A stack of four layers of electrons and holes

Fermions with the Coulomb interaction fill parallel planes, each with density 1/(πr_s²) and a neutralizing background in that plane, with no tunnelling. In Hartree units, we bound the ground-state energy per particle, ε, for d = 8, 20 and 40.

Layer | Height z | Charge | r_s | Flavours | Principal masses
1 | 0 | −1 | 30 | 1 | 0.5, 2.5
2 | d | 1 | 20 | 2 | 1
3 | 2d | 1 | 40 | 6 | 2
4 | 3d | −1 | 30 | 1 | 0.5

Bounds on ε are rounded outwards (lower ones down, upper ones up). Gaps and the trial's gain come from the printed numbers.

A layer with ν flavours has kinetic energy at least t = 1/(ν m r_s²), and its Fermi sea has the exchange energy −8/(3π√ν r_s), with m the masses' geometric mean and exchange reduced by the ellipse. From above, each layer is independently a sea, a polarized sea or a crystal (a polarized determinant of Gaussians on a triangular lattice). Let x be its share of the particles.

Layer | Share x | t | Exchange | Best state | Kinetic | Potential
1 | 16/77 | 0.000994 | −0.0272 | crystal | 0.00316 | −0.03377
2 | 36/77 | 0.00125 | −0.0300 | crystal | 0.00592 | −0.05065
3 | 9/77 | 0.0000521 | −0.00866 | crystal | 0.00141 | −0.02649
4 | 16/77 | 0.00222 | −0.0283 | crystal | 0.00445 | −0.03313
So Σxt = 0.00126 and ε ≤ −0.0361.

From below (Onsager, Lieb–Narnhofer), smear each charge of layer i, and its background, over a ball of radius Rᵢ, and let zᵢⱼ be the layers' distances. By Newton's theorem that can only lower repulsion, and leaves attraction alone if Rᵢ + Rⱼ ≤ zᵢⱼ. The smeared energy is positive, once the self-energies 3x/(5R) are added. A sheet's potential is −2πn|z|, so unsmearing the backgrounds costs xᵢ⟨|zᵢⱼ + h − h′| − zᵢⱼ⟩/r_s,j² for each ordered pair of layers, h and h′ being heights in their balls. Within a layer that's 18xR/(35r_s²). For hollow shells 3/5 and 18/35 become 1/2 and 2/3.

d = 8 | 1 | 2 | 3 | 4
R | 3.2 | 4.8 | 3.4 | 4.6
R/r_s | 0.11 | 0.24 | 0.085 | 0.15
self-energy | 0.03896 | 0.05844 | 0.02063 | 0.02710
own background | 0.00038 | 0.00289 | 0.00013 | 0.00055
Opposite charges about touch for 1–2 (3.2 + 4.8 ≤ 8) and 3–4 (3.4 + 4.6 ≤ 8). The overlap 2–3 costs less than 0.00001. So ε ≥ 0.00126 − 0.14513 − 0.00395 − 0.00001, which certifies −0.1479.

d = 20 | 1 | 2 | 3 | 4
R | 8.6 | 11.4 | 8.8 | 11.2
R/r_s | 0.29 | 0.57 | 0.22 | 0.37
self-energy | 0.01450 | 0.02461 | 0.00797 | 0.01113
own background | 0.00102 | 0.00685 | 0.00033 | 0.00133
Opposite charges about touch for 1–2 (8.6 + 11.4 ≤ 20) and 3–4 (8.8 + 11.2 ≤ 20). The overlap 2–3 costs less than 0.00001. So ε ≥ 0.00126 − 0.05821 − 0.00953 − 0.00001, which certifies −0.0665.

d = 40 | 1 | 2 | 3 | 4
R | 20.9 | 19.1 | 18.8 | 21.2
R/r_s | 0.70 | 0.96 | 0.47 | 0.71
self-energy | 0.00597 | 0.01469 | 0.00373 | 0.00588
own background | 0.00248 | 0.01148 | 0.00071 | 0.00252
Opposite charges about touch for 1–2 (20.9 + 19.1 ≤ 40) and 3–4 (18.8 + 21.2 ≤ 40). No two layers' balls overlap. So ε ≥ 0.00126 − 0.03027 − 0.01719, which certifies −0.0462.

ε ≥ | d = 8 | d = 20 | d = 40
equal shells | −0.1283 (R = 4) | −0.0601 (R = 10) | −0.0465 (R = 20)
unequal shells | −0.1248 | −0.0596 | −0.0460
unequal balls | −0.1479 | −0.0665 | −0.0462
best gap/0.0374, the trial's gain over Σxt | 237% | 63% | 26%